Partition function of an Ising spin glass on a 3×4 grid with both diagonals

Spins σ = ±1 on sites a to l have H = −ΣJσσ′ over 29 bonds.
J = 1: ae, ef, ej, fk, gj, gk
J = −1: af, be, bf, cf, cg, dg, dh, ei, gl, hl, jk
J = 2: bg, cd, ch, fj, gh, ij, kl
J = −2: ab, bc, fg, fi, hk
Bound ln Z at kT = 2.

Bounds are rounded outwards (lower ones down, upper ones up), and the gaps between them come from the printed numbers.

As a trial state, keep only the tree ab, bc, bg, cd, ef, fg, fi, gh, hk, jk, kl. Correlations multiply along it, with t₁ = tanh(1/2) = 0.4621 and t₂ = tanh(1) = 0.7616, so the other bonds' J⟨σσ⟩ are: ae via bgf, t₁t₂³; af via bg, −t₂³; be via gf, t₁t₂²; bf via g, t₂²; cf via bg, −t₂³; cg via b, t₂²; ch via bg, −2t₂³; dg via cb, t₂³; dh via cbg, t₂⁴; ei via f, t₁t₂; ej via fghk, −t₁²t₂³; fj via ghk, −2t₁t₂³; fk via gh, t₂³; gj via hk, t₁t₂²; gk via h, −t₂²; gl via hk, t₂³; hl via k, t₂²; ij via fghk, 2t₁t₂⁴. Gibbs–Bogoliubov adds (t₁t₂ + 2t₂² + 2t₁t₂² − t₂³ − t₁t₂³ + t₂⁴ − t₁²t₂³ + 2t₁t₂⁴)/T to 12 ln 2 + 9 ln cosh(1) + 2 ln cosh(1/2), so ln Z ≥ 13.439. Retuning the tree's correlations gives 14.052, with ef moving most, to 0.92.

If a random tree contains each bond with probability ρ, then H is the mean of tree models with couplings J/ρ, and convexity bounds ln Z from above. With the three trees
ae, af, be, bg, cd, cf, fj, fk, hl, ij, kl
ab, bc, ch, dg, ef, fg, fi, gl, hk, ij, jk
ab, bf, cg, dh, ei, ej, fi, gh, gj, gk, kl
equally likely, ln Z ≤ 12 ln 2 + (25/3) ln cosh(3/2) + (8/3) ln cosh(3) ≤ 21.605. Weighting all spanning trees by Π|J| makes ρ = |J| times the effective resistance: it runs from about 0.21 on cg to about 0.60 on ab. The unrounded values give 21.524.

Any n sites can hold Σρ ≤ n − 1, and within that limit the best ρ evens out |J|/ρ. The densest part is the whole graph, with Σ|J| = 41 for eleven tree bonds. So ln Z ≤ 12 ln 2 + 11 ln cosh(41/22) ≤ 21.455, whatever the signs.

Splitting Z by the relative signs of some spins merges them into one, which feels the sum of their fields. Each line bounds one branch's ln Z with its own best ρ, after any constant ΣJσσ′/T among the merged spins.
c = g: field d − 3f + 4h + j + k − l; −1/2 + 11 ln 2 + ln cosh(2) + 5 ln cosh(19/10) + 3 ln cosh(3/2) + ln cosh(1) ≤ 17.595
c = −g: field −4b + 3d + f − j − k + l; 1/2 + 11 ln 2 + ln cosh(2) + 5 ln cosh(17/10) + 4 ln cosh(13/8) ≤ 18.528
c = g = f: field −a − b + d + e + 4h − 2i + 3j + 2k − l; −2 + 10 ln 2 + 5 ln cosh(2) + 3 ln cosh(3/2) + ln cosh(1) ≤ 14.5566
c = g = −f: field a + b + d − e + 4h + 2i − j − l; 1 + 10 ln 2 + ln cosh(2) + 7 ln cosh(3/2) + ln cosh(1) ≤ 15.6784
c = −g = f: field −a − 5b + 3d + e − 2i + j + l; 1 + 10 ln 2 + ln cosh(5/2) + 4 ln cosh(13/8) + ln cosh(3/2) + 3 ln cosh(4/3) ≤ 16.6022
c = −g = −f: field a − 3b + 3d − e + 2i − 3j − 2k + l; 10 ln 2 + 5 ln cosh(9/5) + 4 ln cosh(13/8) ≤ 16.4801
The table sums Z over these branches and those of further splits, giving each its own retuned tree for the lower bound. The spins are picked greedily for the upper bound, in an untimed search. Gaps are relative to ln Z − 12 ln 2, which by enumeration is 6.123.
spins merged | ln Z ≥ | ln Z ≤ | gap | time
cg | 14.191 | 18.860 | 76% | 0.1 s
cgf | 14.276 | 17.483 | 52% | 0.2 s
cgfj | 14.377 | 15.938 | 25% | 0.4 s
cgfje | 14.410 | 15.126 | 12% | 0.6 s
cgfjeh | 14.432 | 14.587 | 2.5% | 0.6 s
cgfjeha | 14.434 | 14.475 | 0.67% | 0.8 s
cgfjehak | 14.440 | 14.441 | 0.016% | 0.3 s

Of 24 rings of 3 bonds, 14 are frustrated; of 48 rings of 4 bonds, 23 are frustrated. Enumeration gives the levels −25 (×2), −23 (×2), −21 (×10), −19 (×22), … and ln Z = 14.441. Bethe's choice ρ = 1 gives 15.565, which the bounds already show to be too high. At other temperatures, without branching, ln Z is bounded as follows.
T | tree ≥ | exact | reweighted ≤
8 | 8.63 | 8.80 | 9.48
4 | 9.68 | 10.11 | 12.53
1 | 25.89 | 25.93 | 41.70
1/2 | 50.71 | 50.71 | 82.70